Order of two Bloch levels at Γ in an orthorhombic lattice with space group Pna2₁

A particle in the infinite continuum has H = −∇² + V, with

V = 0.8 C₁ − 0.5 C₂ + C₃ + C₄
C₁ = sin y cos z
C₂ = sin 2z
C₃ = cos x cos y
C₄ = sin x cos y cos z

The coordinates are the phases bᵢ·r of the cell's reciprocal basis, so ∇² = ∂x² + 1.5∂y² + 0.5∂z², with energies in units of ħ²b₁²/2m. Reciprocal vectors G = (h, j, l) have integer entries, and |G|² = h² + 1.5j² + 0.5l².

At Bloch vector k = (0, 0, 0), sector A is even under (x, y, z) → (−x, −y, z + π), and odd under (−x + π, y + π, z + π). Sector B is even under (−x + π, y + π, z + π), and odd under (x + π, −y + π, z). Bound their lowest levels, E_A and E_B, and Δ = E_B − E_A.

Bounds are rounded outwards (lower ones down, upper ones up). Percentages and bounds on Δ come from the printed numbers.

Term by term V ≥ −(0.8×1 + 0.5×1 + 1×1 + 1×1) = −3.3, and subdividing the cell proves V ≥ v = −1.93.

Sector A has symmetrized waves of kinetic energy 1, 1.5, 1.5, …, of which eleven are needed.

function | kinetic energy t | mean square
f₁ = cos x | 1 | 1/2
f₂ = sin x cos z | 1.5 | 1/4
f₃ = cos y | 1.5 | 1/2
f₄ = cos x sin y cos z | 3 | 1/8
f₅ = cos x sin 2z | 3 | 1/4
f₆ = cos y sin 2z | 3.5 | 1/4
f₇ = cos 2x cos y | 5.5 | 1/4
f₈ = sin 2x cos y cos z | 6 | 1/8
f₉ = sin 2y cos z | 6.5 | 1/4
f₁₀ = cos x cos 2y | 7 | 1/4
f₁₁ = sin x cos 2y cos z | 7.5 | 1/8

C₁f₁ = f₄
C₂f₁ = f₅
C₃f₁ = (1/2) f₃ + (1/2) f₇
C₄f₁ = (1/2) f₈
Vf₁ = 0.5 f₃ + 0.8 f₄ − 0.5 f₅ + 0.5 f₇ + 0.5 f₈
C₁f₃ = (1/2) f₉
C₂f₃ = f₆
C₃f₃ = (1/2) f₁ + (1/2) f₁₀
C₄f₃ = (1/2) f₂ + (1/2) f₁₁
Vf₃ = 0.5 f₁ + 0.5 f₂ − 0.5 f₆ + 0.4 f₉ + 0.5 f₁₀ + 0.5 f₁₁

So f₁ has energy θ = 1, and squared couplings (after normalization) w₃ = 0.5² = 0.25, w₄ = 0.8²/4 = 0.16, w₅ = 0.5²/2 = 0.125, w₇ = 0.5²/2 = 0.125 and w₈ = 0.5²/4 = 0.0625. Orthogonal to f₁ and f₃, H ≥ t + v ≥ 1.5 − 1.93 = −0.43. So E = −0.51 is a lower bound if the Schur complement of H − E on f₁ and f₃ is nonnegative. Each other function lowers that by at most the product of its couplings over t + v − E, which leaves 1/2 × [[a, b], [b, c]], with
a = 1.51 − 0.285/1.58 − 0.125/4.08 − 0.0625/4.58 ≥ 1.285
c = 2.01 − 0.125/0.08 − 0.125/2.08 − 0.08/5.08 − 0.125/5.58 − 0.0625/6.08 ≥ 0.338
b = 0.5
As a > 0 and ac ≥ b², E_A ≥ −0.51. From above, f₁ + u f₃ has energy (1 + u + 1.5 u²)/(1 + u²), and u = −0.62 gives E_A ≤ 0.70.

Sector B starts at t = 1, 1.5, 1.5, …, of which 15 are needed.

function | t | mean square
g₁ = sin x | 1 | 1/2
g₂ = cos x cos z | 1.5 | 1/4
g₃ = cos y cos z | 2 | 1/4
g₄ = cos y sin z | 2 | 1/4
g₅ = sin x sin y cos z | 3 | 1/8
g₆ = sin x sin 2z | 3 | 1/4
g₇ = sin x cos 2z | 3 | 1/4
g₈ = sin 2x cos y | 5.5 | 1/4
g₉ = cos 2x cos y cos z | 6 | 1/8
g₁₀ = sin 2y | 6 | 1/2
g₁₁ = cos y sin 3z | 6 | 1/4
g₁₂ = sin x cos 2y | 7 | 1/4
g₁₃ = cos x cos 2y cos z | 7.5 | 1/8
g₁₄ = sin 2y cos 2z | 8 | 1/4
g₁₅ = sin x cos 2y cos 2z | 9 | 1/8

C₁g₁ = g₅
C₂g₁ = g₆
C₃g₁ = (1/2) g₈
C₄g₁ = (1/2) g₃ − (1/2) g₉
Vg₁ = 0.5 g₃ + 0.8 g₅ − 0.5 g₆ + 0.5 g₈ − 0.5 g₉
C₁g₃ = (1/4) g₁₀ + (1/4) g₁₄
C₂g₃ = (1/2) g₄ + (1/2) g₁₁
C₃g₃ = (1/2) g₂ + (1/2) g₁₃
C₄g₃ = (1/4) g₁ + (1/4) g₇ + (1/4) g₁₂ + (1/4) g₁₅
Vg₃ = 0.25 g₁ + 0.5 g₂ − 0.25 g₄ + 0.25 g₇ + 0.2 g₁₀ − 0.25 g₁₁ + 0.25 g₁₂ + 0.5 g₁₃ + 0.2 g₁₄ + 0.25 g₁₅

Here θ = 1, and w₃ = 0.5²/2 = 0.125, w₅ = 0.8²/4 = 0.16, w₆ = 0.5²/2 = 0.125, w₈ = 0.5²/2 = 0.125 and w₉ = 0.5²/4 = 0.0625. Keeping g₁ and g₃, with E = −0.55 below 1.5 − 1.93:
a = 1.55 − 0.285/1.62 − 0.125/4.12 − 0.0625/4.62 ≥ 1.33
c = 1.275 − 0.125/0.12 − 0.03125/0.62 − 0.03125/1.62 − 0.07125/4.62 − 0.03125/5.62 − 0.0625/6.12 − 0.02/6.62 − 0.015625/7.62 ≥ 0.127
b = 0.25
As a > 0 and ac ≥ b², E_B ≥ −0.55. From above, g₁ + u g₃ has energy (1 + 0.5 u + u²)/(1 + 0.5 u²), and u = −0.45 gives E_B ≤ 0.89.

So far −1.25 ≤ Δ ≤ 1.4, which leaves the order open. Now let P project on a sector's n functions of least kinetic energy, listed above or not. Ritz's upper bound ignores the rest. Schur's lower bound keeps the couplings to them, but lowers V to −1.93 among them. Aronszajn's lowers W = V + 1.93 ≥ 0 to WP(PWP)⁻¹PW, and also bounds the second level, which Temple's inequality needs.

sector | n | Ritz (upper) | Schur | Aronszajn | Temple | (upper − best lower)/splitting | time
A | 1 | 1.00 | −0.61 | −0.48 | no bound | 1057% | 5 ms
A | 4 | 0.65 | 0.27 | 0.33 | no bound | 229% | 5 ms
A | 9 | 0.56 | 0.42 | 0.44 | −0.23 | 86% | 5 ms
A | 20 | 0.499 | 0.485 | 0.486 | 0.375 | 9.3% | 7 ms
A | 46 | 0.48909 | 0.48877 | 0.48878 | 0.48281 | 0.22% | 11 ms
A | 103 | 0.4888185 | 0.4888166 | 0.4888166 | 0.4887549 | 0.0014% | 29 ms
B | 1 | 1.00 | −0.44 | −0.44 | no bound | 1029% | 4 ms
B | 3 | 1.00 | −0.25 | −0.04 | no bound | 743% | 5 ms
B | 10 | 0.686 | 0.599 | 0.607 | −0.671 | 56% | 5 ms
B | 23 | 0.639 | 0.625 | 0.626 | 0.391 | 9.3% | 7 ms
B | 52 | 0.62898 | 0.62878 | 0.62879 | 0.62135 | 0.14% | 12 ms
B | 116 | 0.62881198 | 0.62881118 | 0.62881119 | 0.62875552 | 0.00056% | 31 ms

Hence 0.13999269 ≤ Δ ≤ 0.13999538, and A is lower. Among all the levels at this k (uncertified), E_A is band 3 and E_B is band 5.

First-order perturbation theory gives Δ = 0, missing the splitting. Second order gives 1 − 0.25/0.5 − 0.285/2 − 0.125/4.5 − 0.0625/5 ≈ 0.317 for A, which is provably too low, by about 123% of |Δ|. For B it gives 1 − 0.125/1 − 0.285/2 − 0.125/4.5 − 0.0625/5 ≈ 0.692, which is provably too high, by about 45% of |Δ|.

Against E_B ≈ 0.6288, at n = 10 the Ritz value, 0.6859, is 0.0571 too high and the Schur bound, 0.5995, is 0.0293 too low. The omitted part of the state has mean kinetic energy 5.8 and mean potential −0.4 (uncertified), where the bound assumes −1.93. Giving every omitted function the least of their kinetic energies, 4.5, makes the Schur bound 0.5451, which multiplies its error by 2.9. Using the floor −3.3 instead makes the Schur bound 0.5189, which multiplies its error by 3.8.